Raising a lower bound with batches of operators: two C–C σ bonds of isopentane with its C2–C3 bond stretched to 2.45 Å

Isopentane (C₅H₁₂, SMILES CCC(C)C, with its heavy atoms numbered from the left), with its C2–C3 bond stretched from 1.53 to 2.45 Å. Bond lengths in Å: C1–C2 1.52. We keep 4 electrons in 4 atom-centred combinations of RHF/6-31G orbitals, and freeze the other 38. They are 1 = sp(C1→C2), 2 = sp(C2→C1), 3 = sp(C2→C3), 4 = sp(C3→C2).

Let a_p and b_p remove an up and a down electron from orbital p, and E_pq = a_p†a_q + b_p†b_q. Then H = Σ h_pq E_pq + ½ Σ (pq|rs) (E_pq E_rs − δ_qr E_ps) is defined by these rounded integrals, with h_pq = h_qp and (pq|rs) = (qp|rs) = (rs|pq). Any others are set to zero. That can drop small repulsion integrals, apart from their mean field, which we add to h. With that and the rounding, this H is only a model of the active space. Energies are in millihartree.
h11 = −1449, h22 = −1704, h33 = −1573, h44 = −1108, h12 = −453, h13 = −7, h14 = −6, h23 = −97, h24 = −6, h34 = −105
(11|11) = 781, (11|22) = 483, (11|33) = 341, (11|44) = 190, (22|22) = 795, (22|33) = 571, (22|44) = 244, (33|33) = 618, (33|44) = 307, (44|44) = 632
(12|12) = 13, (13|13) = 4, (23|23) = 55, (34|34) = 9
(11|12) = 15, (11|13) = −23, (11|14) = −7, (11|23) = 7, (11|24) = 4, (11|34) = −6, (22|12) = 18, (22|14) = −2, (22|23) = 13, (22|24) = 4, (22|34) = −19, (33|12) = −2, (33|13) = 14, (33|23) = 25, (33|34) = −7, (44|13) = 8, (44|14) = 2, (44|23) = 14, (44|24) = −3, (44|34) = −9
(12|13) = −2, (12|23) = 3, (14|23) = 2, (23|24) = −5, (23|34) = 2

E₀ is the lowest energy of this finite-basis H for N↑ = 2 up and N↓ = 2 down electrons. Write u_p = a_p†a_p and d_p = b_p†b_p for the occupations. ⟨H⟩ is linear in the moments, the expectation values of normal-ordered products, which make up the reduced density matrices (RDMs). As H is real, we can take the state to be real, so that a product and its adjoint have the same moment. We also average every state over exchanging up and down, so that ⟨d1⟩ = ⟨u1⟩ and so on. Minimizing ⟨H⟩ over all values of the moments that meet a chosen set of necessary conditions is a semidefinite program, and gives a lower bound (the variational 2-RDM method, or bootstrap).

The N-representability conditions that we impose are:
- Sum rules: ⟨(N↑ − 2)X⟩ = ⟨(N↓ − 2)X⟩ = 0, where X is 1, a_p†a_q or b_p†b_q.
- The square O†O has ⟨O†O⟩ ≥ 0 for every real combination O of the operators in a chosen basis, so that their moment matrix ⟨A†B⟩ is positive semidefinite. It has a block for each way of changing N↑ and N↓, up to exchanging them: a†a (with b†b and 1), a†b, aa, ba, a†a†, a†b†, a and a†. Complete blocks give the P (pair), Q (hole pair) and G (particle–hole) conditions.

For a cubic operator O, the three-body terms cancel in the anticommutator {O†, O} = O†O + OO†, which we take as its square. So ⟨{O†, O}⟩ ≥ 0 is one more condition on the same moments (Erdahl). Cubic operators in the basis get blocks of their own, with entries ⟨{A†, B}⟩. The blocks are a†aa (with b†ba) and b†aa, which if complete give the T2 condition, and aaa and baa, which give T1.

This H is small enough to diagonalize, so we do that first. To make a trial state, we take the main kets of the exact lowest state, and optimize and round their amplitudes. This trial state, which we don't normalize, gives an upper bound. In its kets, pq creates the singlet pair a_p†b_q† + a_q†b_p†, and pp creates a_p†b_p†.
ψ = 500|12 34⟩ + 411|11 34⟩ + 411|22 34⟩ + 297|12 33⟩ + 274|11 33⟩ + 268|12 44⟩ + 255|22 44⟩ + 228|22 33⟩ + 201|11 44⟩ − 30|14 33⟩ − 27|14 22⟩ + 22|14 23⟩ − 18|24 33⟩ + 16|11 24⟩ + 14|13 44⟩ − 10|33 44⟩ − 9|13 22⟩ + 9|23 44⟩ − 7|11 22⟩
Its energy is U ≈ −4604.637, and its correlation energy, counted from the determinant of its most occupied natural orbitals, is 59. The orbitals hold 1.00, 1.00, 1.03 and 0.98 electrons, each rounded separately. By the gap we mean U minus the lower bound, and by a gain or loss a rise or fall of the lower bound. We also use E₀ to judge our progress and decide when to stop.

We start with every linear and quadratic operator in the basis. The bound is then −4605.923.

For a large molecule, one solve for each operator is too slow, so here we add batches of up to 3. A candidate is an operator or small group that would give its block a negative eigenvalue at the minimizer, and its square is that of the lowest eigenvector. In each round we shortlist up to 80 candidates, by cheap estimates that use ψ. Choices are made before rounding, and ties or very near ties are broken arbitrarily. Gains, losses and computed bounds follow from the rounded gaps, so a very small gain or loss shows as zero. Moments, matrix entries, weights and other diagnostics are each rounded from unrounded values, so they can disagree in the last digits, or show as zero when small. Numbers are computed in floating point unless they are called proved. Proved bounds are rounded outwards, and the windows between them come from the printed numbers, as do percentages. By the minimizer we mean the optimal moments, taken near their analytic centre if they aren't unique.

If a square averages to −v at the minimizer, forcing it up to zero should raise the bound by about kv²/2, where k is its stiffness. A new operator often gains more than that, since it allows other squares too. One extra solve gives the stiffness of every square: 1/k = gᵀ(∇²Φ)⁻¹g, where g is the gradient of that average with respect to the independent moments, and Φ = −μ Σ log det is the interior-point solver's barrier, summed over the blocks and scalar inequalities, at the central path's point with μ = gap/200.

Candidates can overlap, if they push the minimizer the same way. With C_ij = g_iᵀ(∇²Φ)⁻¹g_j, the overlap of two is C_ij/√(C_ii C_jj), and a batch's joint estimate is the maximum of w·v − wᵀCw/2 over weights w ≥ 0. We fill batches in several ways: by violation per operator, by estimate per operator, by whatever adds most to the joint estimate per operator, and by estimate within each of the two most promising blocks, if that gives a full batch that is new. We then solve again for each batch and keep the best. The gains of single candidates and pairs are shown only for comparison, and the pairs are mostly those with the lowest and highest overlaps.

The dual solution is a certificate: it writes ⟨H⟩ as the bound plus nonnegative terms, such as weighted squares. A term's slack is its value in ψ, so the slacks add up to the gap and show where the bound, or ψ, falls short. In a tight certificate, an operator's square can therefore have a large weight only if the operator nearly annihilates ψ. A certificate's split into squares isn't unique, so squares that we quote in different places can come from different splits.

Round 1. The gap is 1.286.
Slack in each block or other part of the certificate, leaving out any that rounds to zero: a†a 0.70, a†b 0.31, aa 0.03, ba 0.12, a†a† 0.03, a†b† 0.10.
The off-diagonal moments that lower the minimizer's energy most, relative to ψ, are ⟨a2†b3†b2a3⟩ = −0.015 (−0.010 in ψ; coefficient 110 in ⟨H⟩, counting every term with this moment), ⟨a2†b2†b3a3⟩ = −0.0026 (−0.0013 in ψ; coefficient 110 in ⟨H⟩), ⟨a2†b2†b4a3⟩ = 0.008 (0.001 in ψ; coefficient −20 in ⟨H⟩) and ⟨d3a2†a3⟩ = 0.0098 (0.0108 in ψ; coefficient 100 in ⟨H⟩).
The candidates in any of the batches:
add | lowest eigenvector of the enlarged matrix | eigenvalue −v | eigenvector's square in ψ | k | kv²/2 | gain
b1†a3a1, b1†a4a2, b2†a4a1 | 0.7 b1†a4a2 + 0.6 b2†a4a1 − 0.1 b1†a3a1 | −0.00065 | 0.00014 | 1400000 | 0.30 | 0.250
b2†a2a1, b3†a3a1, b3†a4a2 | 0.7 b2†a2a1 + 0.6 b3†a4a2 − 0.4 b3†a3a1 | −0.0019 | 0.00068 | 140000 | 0.25 | 0.364
b1a3a1, b2a3a2, b1a4a2 | 0.7 b1a3a1 − 0.6 b2a3a2 − 0.1 b1a4a2 | −0.00065 | 0.00014 | 1400000 | 0.30 | 0.250
Some pairs of them:
one | other | overlap | gain from both
b1†a3a1, b1†a4a2, b2†a4a1 | b2†a2a1, b3†a3a1, b3†a4a2 | 0.62 | 0.669
b1†a3a1, b1†a4a2, b2†a4a1 | b1a3a1, b2a3a2, b1a4a2 | 1.00 | 0.250
b2†a2a1, b3†a3a1, b3†a4a2 | b1a3a1, b2a3a2, b1a4a2 | 0.62 | 0.473
The batches:
filled by | candidates | sum of estimates | joint estimate | gain
most violated | b2†a2a1, b3†a3a1, b3†a4a2 | 0.25 | 0.26 | 0.364
highest estimates | b1†a3a1, b1†a4a2, b2†a4a1 | 0.30 | 0.29 | 0.250
best joint estimate | b1†a3a1, b1†a4a2, b2†a4a1 | 0.30 | 0.29 | 0.250
block baa only | b1a3a1, b2a3a2, b1a4a2 | 0.30 | 0.29 | 0.250
We keep b2†a2a1, b3†a3a1 and b3†a4a2. To see why b3†a4a2 and b3†a3a1 go together, note that (b3†a4a2)†|11 33⟩ = (b3†a3a1)†|12 34⟩. These kets have amplitudes 274 and 500 in ψ, so they cancel in the adjoint of b3†a4a2 − 0.55 b3†a3a1. Its square averages to 0.0038 in ψ, against 0.14 for b3†a4a2 alone. The new certificate has b3†a3a1 in the square of b2†a2a1 + 0.53 b3†a4a2 − 0.35 b3†a3a1, with weight 305.

Round 2. The gap is 0.922.
Terms with most slack, taking at most one from each block: the square of b2†a2a1 + 0.53 b3†a4a2 − 0.35 b3†a3a1 with weight 305 has 0.15; the square of u4 + d4 − 0.93 u2 − 0.93 d2 + … with weight 133 has 0.14.
The candidates in any of the batches:
add | eigenvector | −v | in ψ | k | kv²/2 | gain
b1†a3a1 | 0.9 b2†a2a1 + 0.3 b3†a4a2 − 0.2 b3†a3a1 + 0.03 b1†a3a1 | −0.00024 | 0.00019 | 4100000 | 0.12 | 0.107
b2†a3a2 | 0.9 b2†a2a1 + 0.3 b3†a4a2 − 0.2 b3†a3a1 − 0.03 b2†a3a2 | −0.00024 | 0.00018 | 4000000 | 0.12 | 0.109
b2†a4a3 | 0.7 b2†a4a3 + 0.6 b3†a4a2 − 0.4 b3†a3a1 + 0.2 b2†a2a1 | −0.00071 | 0.00065 | 250000 | 0.063 | 0.073
b4†a2a1 | 0.7 b4†a2a1 − 0.7 b2†a2a1 − 0.2 b3†a4a2 + 0.1 b3†a3a1 | −0.00077 | 0.00010 | 450000 | 0.13 | 0.136
b4†a4a1 | 0.8 b3†a3a1 + 0.5 b4†a4a1 − 0.4 b3†a4a2 − 0.2 b2†a2a1 | −0.00027 | 0.00027 | 220000 | 0.008 | 0.013
b2a3a1, b4a4a2, b3a4a3 | b3a4a3 − 0.09 b4a4a2 + 0.04 b2a3a1 | −0.00041 | 0.00033 | 870000 | 0.073 | 0.074
Some pairs of them:
one | other | overlap | gain from both
b1†a3a1 | b2†a3a2 | 0.98 | 0.186
b1†a3a1 | b2a3a1, b4a4a2, b3a4a3 | −0.08 | 0.199
b2†a3a2 | b4†a4a1 | −0.21 | 0.130
b2†a4a3 | b2a3a1, b4a4a2, b3a4a3 | 0.71 | 0.096
The batches:
filled by | candidates | sum of estimates | joint estimate | gain
most violated | b4†a2a1; b2†a4a3; b4†a4a1 | 0.201 | 0.16 | 0.159
highest estimates | b4†a2a1; b2†a3a2; b1†a3a1 | 0.37 | 0.26 | 0.321
best joint estimate | b4†a2a1; b2†a3a2; b2†a4a3 | 0.313 | 0.31 | 0.339
block baa only | b2a3a1, b4a4a2, b3a4a3 | 0.073 | 0.074 | 0.074
We keep b2†a3a2, b2†a4a3 and b4†a2a1.

Round 3. The gap is 0.583.
Slack by part: a†a 0.29, a†b 0.06, aa 0.02, ba 0.06, a†a† 0.02, a†b† 0.05, b†aa 0.08.
Terms with most slack: the square of u4 + d4 + 0.82 u1 − 2.26 + … with weight 241 has 0.11; the square of b2†a2a1 − 0.66 b4†a2a1 + 0.32 b3†a4a2 − 0.24 b3†a3a1 + … with weight 388 has 0.07.
The candidates in any of the batches:
add | eigenvector | −v | in ψ | k | kv²/2 | gain
b1†a4a2, b4†a3a1, b4†a3a2 | 0.7 b3†a4a2 − 0.6 b2†a4a3 + 0.4 b4†a3a2 − 0.2 b3†a3a1 + … | −0.0010 | 0.00006 | 400000 | 0.20 | 0.326
b2a3a2, b4a4a2, b3a4a3 | b3a4a3 − 0.09 b4a4a2 + 0.03 b2a3a2 | −0.00024 | 0.00033 | 540000 | 0.016 | 0.020
Some pairs of them:
one | other | overlap | gain from both
b1†a4a2, b4†a3a1, b4†a3a2 | b2a3a2, b4a4a2, b3a4a3 | 0.27 | 0.326
The batches:
filled by | candidates | sum of estimates | joint estimate | gain
most violated | b1†a4a2, b4†a3a1, b4†a3a2 | 0.20 | 0.21 | 0.326
highest estimates | b1†a4a2, b4†a3a1, b4†a3a2 | 0.20 | 0.21 | 0.326
best joint estimate | b1†a4a2, b4†a3a1, b4†a3a2 | 0.20 | 0.21 | 0.326
block baa only | b2a3a2, b4a4a2, b3a4a3 | 0.016 | 0.015 | 0.020
We keep b1†a4a2, b4†a3a1 and b4†a3a2. Note that b2†a4a3|14 33⟩ = b1†a4a2|22 34⟩. These kets have amplitudes −30 and 411 in ψ, so they cancel in b2†a4a3 + 0.073 b1†a4a2. Its square averages to 0.00014 in ψ, against 0.00094 for b2†a4a3 alone. The new certificate has b1†a4a2 in the square of b2†a4a3 − 0.5 b3†a4a2 − 0.3 b4†a3a2 + 0.13 b1†a4a2 + …, with weight 420.

Round 4. The gap is 0.257.
Slack by part: a†a 0.141, a†b 0.022, ba 0.028, a†a† 0.001, a†b† 0.013, b†aa 0.052.
Terms with most slack: the square of u1 + d1 − 0.49 a1†a2 − 1.18 + … with weight 376 has 0.06; the square of b2†a2a1 + 0.25 b3†a4a2 − 0.24 b2†a4a3 − 0.2 b3†a3a1 + … with weight 592 has 0.032; the square of b3a3 + 0.94 b4a4 − 0.55 b4a3 − 0.55 b3a4 + … with weight 20 has 0.016.
The candidates in any of the batches:
add | eigenvector | −v | in ψ | k | kv²/2 | gain
b1†a3a1 | 0.6 b1†a3a1 + 0.5 b2†a3a2 + 0.4 b3†a4a2 + 0.4 b4†a2a1 + … | −0.00024 | 0.000006 | 620000 | 0.018 | 0.041
b1†a4a3 | 0.8 b2†a4a3 + 0.5 b1†a4a3 − 0.3 b2†a2a1 − 0.2 b3†a4a2 + … | −0.00016 | 0.000039 | 1300000 | 0.017 | 0.031
b2†a4a1 | 0.6 b4†a2a1 − 0.6 b1†a4a2 − 0.5 b2†a4a1 − 0.1 b2†a3a2 + … | −0.00028 | 0.000013 | 360000 | 0.014 | 0.027
b3†a2a1 | 0.7 b3†a2a1 + 0.6 b2†a2a1 − 0.3 b4†a2a1 − 0.2 b4†a3a2 + … | −0.00026 | 0.000024 | 350000 | 0.012 | 0.015
b4†a4a1 | 0.5 b3†a3a1 + 0.5 b4†a4a1 + 0.3 b4†a3a2 + 0.3 b3†a4a2 + … | −0.00023 | 0.000020 | 700000 | 0.019 | 0.017
b4†a4a3 | 0.8 b4†a4a3 + 0.5 b3†a4a2 + 0.2 b4†a3a2 − 0.2 b3†a3a1 + … | −0.00028 | 0.000011 | 420000 | 0.016 | 0.031
b3a3a1, b2a4a1, b1a4a2 | 0.7 b1a4a2 − 0.7 b2a4a1 + 0.06 b3a3a1 | −0.000033 | 0.00011 | 1100000 | 0.001 | 0.001
Some pairs of them:
one | other | overlap | gain from both
b1†a3a1 | b4†a4a3 | 0.63 | 0.065
b1†a3a1 | b3a3a1, b2a4a1, b1a4a2 | 0.61 | 0.041
b1†a4a3 | b4†a4a1 | −0.18 | 0.051
The batches:
filled by | candidates | sum of estimates | joint estimate | gain
most violated | b2†a4a1; b4†a4a3; b3†a2a1 | 0.042 | 0.040 | 0.076
highest estimates | b4†a4a1; b1†a3a1; b1†a4a3 | 0.054 | 0.050 | 0.094
best joint estimate | b4†a4a1; b1†a4a3; b2†a4a1 | 0.050 | 0.058 | 0.071
block baa only | b3a3a1, b2a4a1, b1a4a2 | 0.001 | 0.001 | 0.001
We keep b1†a3a1, b1†a4a3 and b4†a4a1. Note that (b3†a4a2)†|11 33⟩ = −(b4†a4a1)†|12 34⟩. These kets have amplitudes 274 and 500 in ψ, so they cancel in the adjoint of b3†a4a2 + 0.55 b4†a4a1. Its square averages to 0.0041 in ψ, against 0.14 for b3†a4a2 alone. The new certificate has b4†a4a1 in the square of b2†a4a3 + 0.78 b3†a4a2 + 0.52 b4†a4a1 + 0.5 b4†a3a2 + …, with weight 142.

Round 5. The gap is 0.163.
Slack by part: a†a 0.074, a†b 0.034, ba 0.011, a†b† 0.011, b†aa 0.033.
The candidates in any of the batches:
add | eigenvector | −v | in ψ | k | kv²/2 | gain
b3†a2a1 | 0.7 b3†a2a1 − 0.6 b3†a4a2 − 0.4 b4†a3a2 + 0.2 b1†a4a3 + … | −0.00014 | 0.000007 | 280000 | 0.003 | 0.005
b3†a4a1 | 0.7 b3†a4a2 − 0.3 b4†a3a1 − 0.3 b3†a4a1 + 0.3 b2†a4a3 + … | −0.00020 | 0.000091 | 260000 | 0.005 | 0.017
b3†a3a2 | 0.8 b3†a4a2 + 0.5 b4†a3a2 + 0.2 b4†a3a1 + 0.2 b3†a3a2 + … | −0.00022 | 0.000094 | 290000 | 0.007 | 0.016
b4†a4a2 | 0.8 b3†a4a2 + 0.5 b4†a3a2 + 0.2 b4†a3a1 − 0.2 b4†a4a2 + … | −0.00019 | 0.00010 | 230000 | 0.004 | 0.013
b4†a4a3 | 0.8 b4†a4a3 + 0.4 b1†a3a1 + 0.3 b2†a3a2 + 0.2 b3†a3a1 + … | −0.000075 | 0.0000044 | 670000 | 0.002 | 0.006
Some pairs of them:
one | other | overlap | gain from both
b3†a2a1 | b4†a4a2 | −0.33 | 0.023
b3†a4a1 | b3†a3a2 | 0.95 | 0.020
b3†a4a1 | b4†a4a2 | 0.97 | 0.020
The batches:
filled by | candidates | sum of estimates | joint estimate | gain
most violated | b3†a3a2; b3†a4a1; b4†a4a2 | 0.016 | 0.007 | 0.023
highest estimates | b3†a3a2; b3†a4a1; b4†a4a2 | 0.016 | 0.007 | 0.023
best joint estimate | b3†a3a2; b3†a2a1; b4†a4a3 | 0.012 | 0.015 | 0.034
We keep b3†a2a1, b3†a3a2 and b4†a4a3.

Round 6. The gap is 0.129.
The candidates in any of the batches:
add | eigenvector | −v | in ψ | k | kv²/2 | gain
b1†a3a2 | 0.9 b4†a2a1 + 0.3 b3†a2a1 + 0.3 b1†a4a3 − 0.015 b1†a3a2 + … | −0.000018 | 0.000015 | 15000000 | 0.002 | 0.006
b2†a3a1 | 0.9 b4†a2a1 + 0.3 b1†a4a3 + 0.3 b3†a2a1 + 0.016 b2†a3a1 + … | −0.000020 | 0.000016 | 12000000 | 0.002 | 0.006
b2†a4a1 | 0.5 b1†a4a2 + 0.5 b2†a4a1 − 0.3 b4†a4a3 + 0.3 b3†a2a1 + … | −0.000082 | 0.0000089 | 820000 | 0.003 | 0.019
b3†a4a1 | 0.7 b4†a3a1 − 0.6 b1†a4a3 + 0.4 b3†a4a1 + 0.2 b2†a2a1 + … | −0.000066 | 0.000016 | 600000 | 0.001 | 0.002
b3†a4a3 | 0.5 b3†a2a1 + 0.5 b4†a2a1 − 0.4 b3†a4a3 − 0.3 b1†a4a3 + … | −0.000019 | 0.000011 | 3000000 | 0.001 | 0.003
Some pairs of them:
one | other | overlap | gain from both
b1†a3a2 | b2†a3a1 | 0.91 | 0.008
b2†a3a1 | b3†a4a3 | 0.02 | 0.008
b2†a4a1 | b3†a4a1 | 0.46 | 0.024
b3†a4a1 | b3†a4a3 | 0.31 | 0.005
The batches:
filled by | candidates | sum of estimates | joint estimate | gain
most violated | b2†a4a1; b3†a4a1; b2†a3a1 | 0.006 | 0.004 | 0.032
highest estimates | b2†a4a1; b1†a3a2; b2†a3a1 | 0.007 | 0.004 | 0.036
best joint estimate | b2†a4a1; b1†a3a2; b3†a4a3 | 0.006 | 0.005 | 0.030
We keep b1†a3a2, b2†a3a1 and b2†a4a1. The new certificate has b2†a3a1 in the square of b1†a4a2 + 0.92 b2†a4a1 − 0.73 b2†a2a1 − 0.25 b2†a3a1 + …, with weight 116.

With 18 operators added, the bound is −4604.730 and the gap is 0.093. We stop here, because little is left to gain in this way.

To judge what completing one block would gain, we can add up kv²/2 over the negative eigenvectors that it would have at the last minimizer:
block | lowest eigenvalue | Σ kv²/2 | gain
a†aa | −0.00039 | 0.11 | 0.068
b†aa | −0.00011 | 0.015 | 0.022
aaa | 0 | 0 | 0.000
baa | −0.00011 | 0.015 | 0.022
Completing every cubic block would leave a gap of 0.025.

The sum-of-squares certificate for the conditions that we chose, rounded to rational numbers and verified in exact arithmetic, proves E₀ ≥ −4604.731. These are some of its main squares:
weight | operator | slack
147 | u1 − 0.77 a1†a2 + 0.76 a2†a1 − 0.83 + … | 0.028
408 | b2†a2a1 − 0.51 b4†a4a3 − 0.39 b3†a4a2 − 0.38 b4†a3a2 + … | 0.007
261 | b1†a4a2 + 0.87 b2†a4a1 − 0.7 b4†a4a3 − 0.41 b1†a3a1 + … | 0.005
180 | b3†a4a2 + 0.68 b4†a3a2 − 0.62 b4†a4a3 + 0.53 b2†a3a2 + … | 0.001
125 | b1†a3a1 + 0.96 b2†a3a2 + 0.49 b3†a2a1 + 0.3 b2†a4a3 + … | 0.0003
40 | b4†a4a3 − 0.65 b1†a4a3 + 0.51 b3†a3a1 + 0.5 b2†a4a3 + … | 0.0003
Note that b1†a3a1|12 34⟩ = −b2†a3a2|12 34⟩ and b1†a3a1|14 23⟩ = b2†a3a2|12 34⟩. In ψ, |12 34⟩ and |14 23⟩ have amplitudes 500 and 22, so they cancel in b1†a3a1 + 0.96 b2†a3a2. Its square averages to 0.0011 in ψ, against 0.28 for b1†a3a1 alone.

With the trial state, we have proved −4604.731 ≤ E₀ ≤ −4604.637, a window of 0.094, or 0.16% of ψ's correlation energy. Our earlier diagonalization gave E₀ ≈ −4604.663, so the lower bound is off by 0.068 and the upper by 0.026.